Glauber dynamics of the Ising ferromagnet in a field on the body-centred cubic lattice

Every site of the body-centred cubic lattice (each site has 8 neighbours) has a spin + or −. A configuration's weight has a factor 6/5 per bond with equal spins and 3 per +. At rate 1 each site is redrawn given the rest. Bound the generator's least nonzero decay rate Δ, for all large periodic systems whose sides are multiples of 6 cells.

All bounds and ranges are rounded outwards (lower limits down, upper ones up). The percentage width comes from the printed bounds.

Dobrushin's bound. A one-site difference between two coupled copies heals at rate 1. It spreads to a neighbour no faster than its influence, the total variation by which it changes that neighbour's law. So Δ ≥ 1 − Σ influence. Throughout, outside neighbours are treated as independent, even if shared or adjacent, which only adds cases. A site's law, as one neighbour (the partner) changes, with one row for each value of its odds:
other neighbours | odds +:− without the partner | P(+) if the partner is +, − | influence (decimals rounded up)
+++++++ | 839808:78125 | 5038848/5429473, 139968/155593 | 0.0285
++++++− | 23328:3125 | 139968/155593, 3888/4513 | 0.0381
+++++−− | 648:125 | 3888/4513, 108/133 | 0.0495
++++−−− | 18:5 | 108/133, 3/4 | 33/532
+++−−−− | 5:2 | 3/4, 25/37 | 11/148
++−−−−− | 125:72 | 25/37, 625/1057 | 0.0844
+−−−−−− | 3125:2592 | 625/1057, 15625/31177 | 0.0902
−−−−−−− | 78125:93312 | 15625/31177, 390625/950497 | 0.0903
With the largest influences rounded up, 1 − (8·0.0903) gives Δ ≥ 0.2776.

Pairs. Minus the generator is a sum H of projectors hₓ = 1 − (conditional average over site x), which commute unless adjacent, so H² ≥ H + Σ{h,h′} over bonds. Also {h,h′} ≥ −c(h + h′), with c the two sites' maximal correlation given the rest. The largest distinct values:
their odds without each other | joint weights | c²
78125:93312, 78125:93312 | [[6103515625,6075000000], [6075000000,8707129344]] | 0.00814
So the largest c equals the largest influence, and this gains nothing on Dobrushin.

The coefficient of h may depend on the other sites, which h leaves alone. An exact check shows {h,h′} + ah + a′h′ ≥ 0 with these a, listed by the site's odds without its partner, for partner +, −:
839808:78125 → 0.05, −0.02; 23328:3125 → 0.06, −0.03; 78125:93312 → 1.02, 0.05; 648:125 → 0.08, −0.03; 3125:2592 → 0.36, −0.08; 18:5 → 0.1, −0.04; 125:72 → 0.21, −0.05; 5:2 → 0.14, −0.04
Over its bonds, a site's a add up, for example, to 8·0.05 = 0.4 amid ++++++++; −0.02 + 7·0.06 = 0.4 amid +++++++−; −2·0.03 + 6·0.08 = 0.42 amid ++++++−−; −3·0.03 + 5·0.1 = 0.41 amid +++++−−−; −4·0.04 + 4·0.14 = 0.4 amid ++++−−−−; 3·0.21 − 5·0.04 = 0.43 amid +++−−−−−; 2·0.36 − 6·0.05 = 0.42 amid ++−−−−−−; 1.02 − 7·0.08 = 0.46 amid +−−−−−−−. The largest possible sum is 0.46, so Δ ≥ 0.54.

Clusters. A semidefinite program shares the products in H² among the bonds and the connected sets of k sites, so that each set's Σb{h,h′} + Σah is ≥ 0 for every boundary. Then Δ ≥ 1 − Σa, summed over the sets that contain a site.
k | shapes | boundary cases | Δ ≥ (each a constant) | Δ ≥ (each a depends on the neighbours) | unknowns in the latter | seconds
2 | 1 | 36 | 0.278 | 0.616 | 16 | 0.05
3 | 1 | 288 | 0.278 | 0.637 | 55 | 0.6
4 | 3 | 2758 | 0.282 | 0.653 | 129 | 36
Without the positive products of non-neighbours, k = 4 gives 0.628.

Upper bound. Δ ≤ ⟨H²⟩/⟨H⟩ for any test function. Take Σεₓuₓ, with u = 1, −1 on +, − and ε of one sign. With dₓ = hₓuₓ, the ratio is 1 + 2Σ_bonds Re(ε*ε′)⟨dd′⟩/Σ_sites |ε|²⟨d²⟩. Each average lies between its extremes over all boundary conditions of a surrounding patch:
patch | ⟨d²⟩ | ⟨dd′⟩ | Δ ≤
16 sites (0.1 s) | 0.333 to 0.577 | −0.0396 to −0.0113 | 0.844
20 sites (1 s) | 0.335 to 0.533 | −0.0322 to −0.0114 | 0.829
Per cell, the last is 1 + (−8·0.0114)/(0.533). So 0.653 ≤ Δ ≤ 0.829, a width of 21% of the upper bound.